From D towards DQG, one inequality at a time: H₂GeSiH₂ with Ge–Si at 3.8 Å, (4e, 4o)

The model geometry is Cs, with these bond lengths in Å: Ge–Si 2.21; Si–H1, Si–H2 1.49; Ge–H3, Ge–H4 1.54. Angles: H1–Si–Ge 117°, H3–Ge–Si 119°. Dihedrals: H1–Si–Ge–H3 −43°, H2–Si–Ge–H3 −179°. From there Ge–Si is set to 3.8 Å, the pieces moving rigidly. H is the Coulomb Hamiltonian of 4 electrons in the 4 natural orbitals of a ¹A′ CASSCF/cc-pVDZ solution, with 23 inner orbitals (16 a′, 7 a″) kept full. This finite model is defined by its integrals in double precision, and its lower bounds say nothing about the continuum.

Orbitals (Cs labels; main atomic weights):
1 (a′): σ(Ge–Si); Ge 4s 42%, Ge 4p 34%
2 (a′): σ*(Ge–Si); Si 3s 41%, Si 3p 35%
3 (a′): π*(Ge–Si); Si 3p 68%, Ge 4p 18%, non-valence 13%
4 (a′): mixed; Ge 4p 67%, Si 3p 17%, non-valence 15%

The determinant Φ with occupations |2200⟩ lies at −2366.4442 hartree. E is H's lowest singlet eigenvalue, in millihartree (mEh) from there, and −E will be called the correlation energy. Starting from the D lower bound, how much does each short violated inequality of type Q or G buy?

Energy bounds are rounded outwards (lower ones down, upper ones up). The gaps and percentages that follow come from the printed numbers.

⟨H⟩ is linear in the one- and two-electron density matrices (the moments), so its minimum under conditions that every state obeys is a lower bound, here certified in interval arithmetic. The minimizing moments are called the optimum. With annihilators a, occupations n = a†a and their total N, ⟨B†B⟩ ≥ 0 for any linear combination B of monomials aa (D), a†a† (Q) or a†a (G). The moments are spin-invariant, and obey the sum rules ⟨X(N − 4)⟩ = ⟨XS_z⟩ = 0 for X = 1 or a†a.

Full CI (20 ¹A′ functions) gives a state Ψ with the leading weights |2200⟩ 0.918, |2020⟩ 0.031, |1111⟩ 0.019, |0202⟩ 0.013, |1102⟩ 0.0035, |2002⟩ 0.0031 and occupations 1.934, 1.899, 0.100, 0.067. Ψ proves E ≤ −37.937 and is numerically exact, so a lower bound's gap to that is its own slack. D gives E ≥ −519.7, a gap of 1270% of the correlation energy, and DQG gives E ≥ −38.896 (2.5%, in 0.04 s). Each step below finds a few monomials that expose a violation in the last optimum, imposes the condition on all their combinations (a small block of its matrix), and minimizes again. Progress is given as a share of the way from D to DQG. Moments are uncertified, and those of the D optimum include the occupations 1.943, 1.986, 0.061, 0.009.

Step 1. The optimum violates Q on orbitals 1 [σ(Ge–Si)] and 2 [σ*(Ge–Si)]. Take B₁ = a†₂↑a†₂↓ and B₂ = a†₁↑a†₁↓.
rounded mean of | Ψ | D
B₁†B₁ = (1−n₂↑)(1−n₂↓) = 1 − n₂↑ − n₂↓ + n₂↑n₂↓ | 0.038 | 0.022
B₂†B₂ = (1−n₁↑)(1−n₁↓) = 1 − n₁↑ − n₁↓ + n₁↑n₁↓ | 0.020 | −0.009
B₁†B₂ = a₂↓a₂↑a†₁↑a†₁↓ = a†₁↑a†₁↓a₂↓a₂↑ | 0.013 | −0.971
The last column's −0.009 for B₂ is already impossible, and the cross term makes it worse. For B = B₁ + B₂, ⟨B†B⟩ = 0.022 − 0.009 − 2×0.971 = −1.929, against 0.084 in Ψ. Then E ≥ −312.0, up by 207.7, and 43% of the way.

Step 2. The optimum violates G on orbitals 1 [σ(Ge–Si)] and 2 [σ*(Ge–Si)]. Take B₁ = a†₁↑a₂↓ and B₂ = a†₁↑a₁↓.
rounded mean of | Ψ | after step 1
B₁†B₁ = (1−n₁↑)n₂↓ = n₂↓ − n₁↑n₂↓ | 0.019 | 0.185
B₂†B₂ = (1−n₁↑)n₁↓ = n₁↓ − n₁↑n₁↓ | 0.013 | −0.086
B₁†B₂ = (1 − n₁↑)a†₂↓a₁↓ | 0.008 | −0.407
The last column's −0.086 for B₂ is already impossible, and the cross term makes it worse. For B = B₁ + B₂, ⟨B†B⟩ = 0.185 − 0.086 − 2×0.407 = −0.715, against 0.048 in Ψ. Then E ≥ −274.4, up by 37.6, and 51% of the way.

Step 3. The optimum violates Q on orbitals 1 [σ(Ge–Si)] and 2 [σ*(Ge–Si)]. Take B₁ = a†₂↑a†₂↓ and B₂ = a†₁↑a†₂↓.
rounded mean of | Ψ | after step 2
B₁†B₁ = (1−n₂↑)(1−n₂↓) = 1 − n₂↑ − n₂↓ + n₂↑n₂↓ | 0.038 | 0.137
B₂†B₂ = (1−n₁↑)(1−n₂↓) = 1 − n₁↑ − n₂↓ + n₁↑n₂↓ | 0.014 | −0.078
B₁†B₂ = −(1 − n₂↓)a†₁↑a₂↑ | 0.008 | −0.414
The last column's −0.078 for B₂ is already impossible, and the cross term makes it worse. For B = B₁ + B₂, ⟨B†B⟩ = 0.137 − 0.078 − 2×0.414 = −0.769, against 0.068 in Ψ. Then E ≥ −222.0, up by 52.4, and 62% of the way.

Step 4. The optimum violates G on orbitals 1 [σ(Ge–Si)], 2 [σ*(Ge–Si)], 3 [π*(Ge–Si)] and 4 [mixed]. Take B₁ = a†₂↑a₁↑ and B₂ = a†₃↓a₄↓.
rounded mean of | Ψ | after step 3
B₁†B₁ = n₁↑(1−n₂↑) = n₁↑ − n₁↑n₂↑ | 0.048 | 0.149
B₂†B₂ = (1−n₃↓)n₄↓ = n₄↓ − n₃↓n₄↓ | 0.031 | 0.033
B₁†B₂ = a†₁↑a₂↑a†₃↓a₄↓ = a†₁↑a†₃↓a₄↓a₂↑ | −0.020 | −0.375
In the last column the cross term's size exceeds the Cauchy–Schwarz limit √(0.149×0.033) = 0.070. For B = B₁ + B₂, ⟨B†B⟩ = 0.149 + 0.033 − 2×0.375 = −0.568, against 0.039 in Ψ. Then E ≥ −216.7, up by 5.3, and 63% of the way.

Step 5. The optimum violates Q on orbitals 1 [σ(Ge–Si)] and 2 [σ*(Ge–Si)]. Take B₁ = a†₁↑a†₂↓ and B₂ = a†₁↑a†₁↓.
rounded mean of | Ψ | after step 4
B₁†B₁ = (1−n₁↑)(1−n₂↓) = 1 − n₁↑ − n₂↓ + n₁↑n₂↓ | 0.014 | 0.056
B₂†B₂ = (1−n₁↑)(1−n₁↓) = 1 − n₁↑ − n₁↓ + n₁↑n₁↓ | 0.020 | 0.033
B₁†B₂ = −(1 − n₁↑)a†₁↓a₂↓ | −0.008 | 0.227
In the last column the cross term's size exceeds the Cauchy–Schwarz limit √(0.056×0.033) = 0.043. For B = B₁ − B₂, ⟨B†B⟩ = 0.056 + 0.033 − 2×0.227 = −0.365, against 0.050 in Ψ. Then E ≥ −200.8, up by 15.9, and 66% of the way.

Step 6. The optimum violates G on orbitals 1 [σ(Ge–Si)] and 2 [σ*(Ge–Si)]. Take B₁ = a†₁↑a₂↑ and B₂ = a†₁↓a₂↓.
rounded mean of | Ψ | after step 5
B₁†B₁ = (1−n₁↑)n₂↑ = n₂↑ − n₁↑n₂↑ | 0.031 | 0.012
B₂†B₂ = (1−n₁↓)n₂↓ = n₂↓ − n₁↓n₂↓ | 0.031 | 0.012
B₁†B₂ = a†₂↑a₁↑a†₁↓a₂↓ = −a†₁↓a†₂↑a₂↓a₁↑ | 0.012 | −0.212
In the last column the cross term's size exceeds the Cauchy–Schwarz limit √(0.012×0.012) = 0.012. For B = B₁ + B₂, ⟨B†B⟩ = 0.012 + 0.012 − 2×0.212 = −0.400, against 0.086 in Ψ. Then E ≥ −191.7, up by 9.1, and 68% of the way.

Step 7. The optimum violates G on orbitals 1 [σ(Ge–Si)], 2 [σ*(Ge–Si)], 3 [π*(Ge–Si)] and 4 [mixed]. Take B₁ = a†₁↑a₃↓ and B₂ = a†₂↑a₄↓.
rounded mean of | Ψ | after step 6
B₁†B₁ = (1−n₁↑)n₃↓ = n₃↓ − n₁↑n₃↓ | 0.011 | 0.082
B₂†B₂ = (1−n₂↑)n₄↓ = n₄↓ − n₂↑n₄↓ | 0.011 | 0.044
B₁†B₂ = a†₃↓a₁↑a†₂↑a₄↓ = −a†₂↑a†₃↓a₄↓a₁↑ | 0.009 | 0.186
In the last column the cross term's size exceeds the Cauchy–Schwarz limit √(0.082×0.044) = 0.060. For B = B₁ − B₂, ⟨B†B⟩ = 0.082 + 0.044 − 2×0.186 = −0.246, against 0.004 in Ψ. Then E ≥ −191.0, up by 0.7, and 68% of the way.

Step 8. The optimum violates G on orbitals 1 [σ(Ge–Si)] and 2 [σ*(Ge–Si)]. Take B₁ = a†₁↑a₂↑ and B₂ = a†₂↓a₁↓.
rounded mean of | Ψ | after step 7
B₁†B₁ = (1−n₁↑)n₂↑ = n₂↑ − n₁↑n₂↑ | 0.031 | 0.118
B₂†B₂ = n₁↓(1−n₂↓) = n₁↓ − n₁↓n₂↓ | 0.048 | 0.080
B₁†B₂ = a†₂↑a₁↑a†₂↓a₁↓ = a†₂↑a†₂↓a₁↓a₁↑ | 0.013 | −0.204
In the last column the cross term's size exceeds the Cauchy–Schwarz limit √(0.118×0.080) = 0.097. For B = B₁ + B₂, ⟨B†B⟩ = 0.118 + 0.080 − 2×0.204 = −0.210, against 0.105 in Ψ. Then E ≥ −179.8, up by 11.2, and 71% of the way.

Step 9. The optimum violates G on orbitals 1 [σ(Ge–Si)], 2 [σ*(Ge–Si)], 3 [π*(Ge–Si)] and 4 [mixed]. Take B₁ = a†₄↑a₂↓, B₂ = a†₁↑a₃↓ and B₃ = a†₂↑a₄↓.
rounded mean of | Ψ | after step 8
B₁†B₁ = n₂↓(1−n₄↑) = n₂↓ − n₂↓n₄↑ | 0.927 | 0.389
B₂†B₂ = (1−n₁↑)n₃↓ = n₃↓ − n₁↑n₃↓ | 0.011 | 0.098
B₃†B₃ = (1−n₂↑)n₄↓ = n₄↓ − n₂↑n₄↓ | 0.011 | 0.094
B₁†B₂ = a†₂↓a₄↑a†₁↑a₃↓ = a†₁↑a†₂↓a₄↑a₃↓ | 0.059 | −0.220
B₁†B₃ = a†₂↓a₄↑a†₂↑a₄↓ = −a†₂↑a†₂↓a₄↓a₄↑ | 0.056 | 0.173
B₂†B₃ = a†₃↓a₁↑a†₂↑a₄↓ = −a†₂↑a†₃↓a₄↓a₁↑ | 0.009 | 0.096
For B = B₁ + B₂ − B₃, the last column gives ⟨B†B⟩ = 0.389 + 0.098 + 0.094 − 2×0.220 − 2×0.173 − 2×0.096 = −0.397, against 0.937 in Ψ. Then E ≥ −177.8, up by 2.0, and 71% of the way.

Step 10. The optimum violates G on orbitals 1 [σ(Ge–Si)], 2 [σ*(Ge–Si)] and 4 [mixed]. Take B₁ = a†₄↑a₂↓, B₂ = a†₁↑a₂↓ and B₃ = a†₂↑a₂↓.
rounded mean of | Ψ | after step 9
B₁†B₁ = n₂↓(1−n₄↑) = n₂↓ − n₂↓n₄↑ | 0.927 | 0.389
B₂†B₂ = (1−n₁↑)n₂↓ = n₂↓ − n₁↑n₂↓ | 0.019 | 0.200
B₃†B₃ = (1−n₂↑)n₂↓ = n₂↓ − n₂↑n₂↓ | 0.013 | 0.164
B₁†B₂ = −n₂↓a†₁↑a₄↑ | 0.000 | −0.093
B₁†B₃ = −n₂↓a†₂↑a₄↑ | −0.001 | 0.272
B₂†B₃ = −n₂↓a†₂↑a₁↑ | −0.008 | 0.197
For B = B₁ + B₂ − B₃, the last column gives ⟨B†B⟩ = 0.389 + 0.200 + 0.164 − 2×0.093 − 2×0.272 − 2×0.197 = −0.371, against 0.977 in Ψ. Then E ≥ −175.7, up by 2.1, and 72% of the way.

Some later steps, taken in the same way:
step | type | the block's lowest eigenvalue | E ≥ | of the way | gap over −E
15 | Q | −0.12 | −143.8 | 78% | 279%
20 | G | −0.052 | −131.7 | 81% | 247%
30 | Q | −0.0052 | −127.1 | 82% | 235%
31 | Q | −0.00063 | −127.1 | 82% | 235%

At step 10, withdrawing the block of step 1, 2, 3, 4, 5, 6, 7, 8, 9 or 10 would cost 0.3, under 0.1, 10.7, under 0.1, 4.5, under 0.1, under 0.1, 8.3, 3.3 or 2.1 mEh. After step 31 the search finds nothing more to add. After step 31, the whole matrices still have an eigenvalue of −0.14 in Q and −0.85 in G.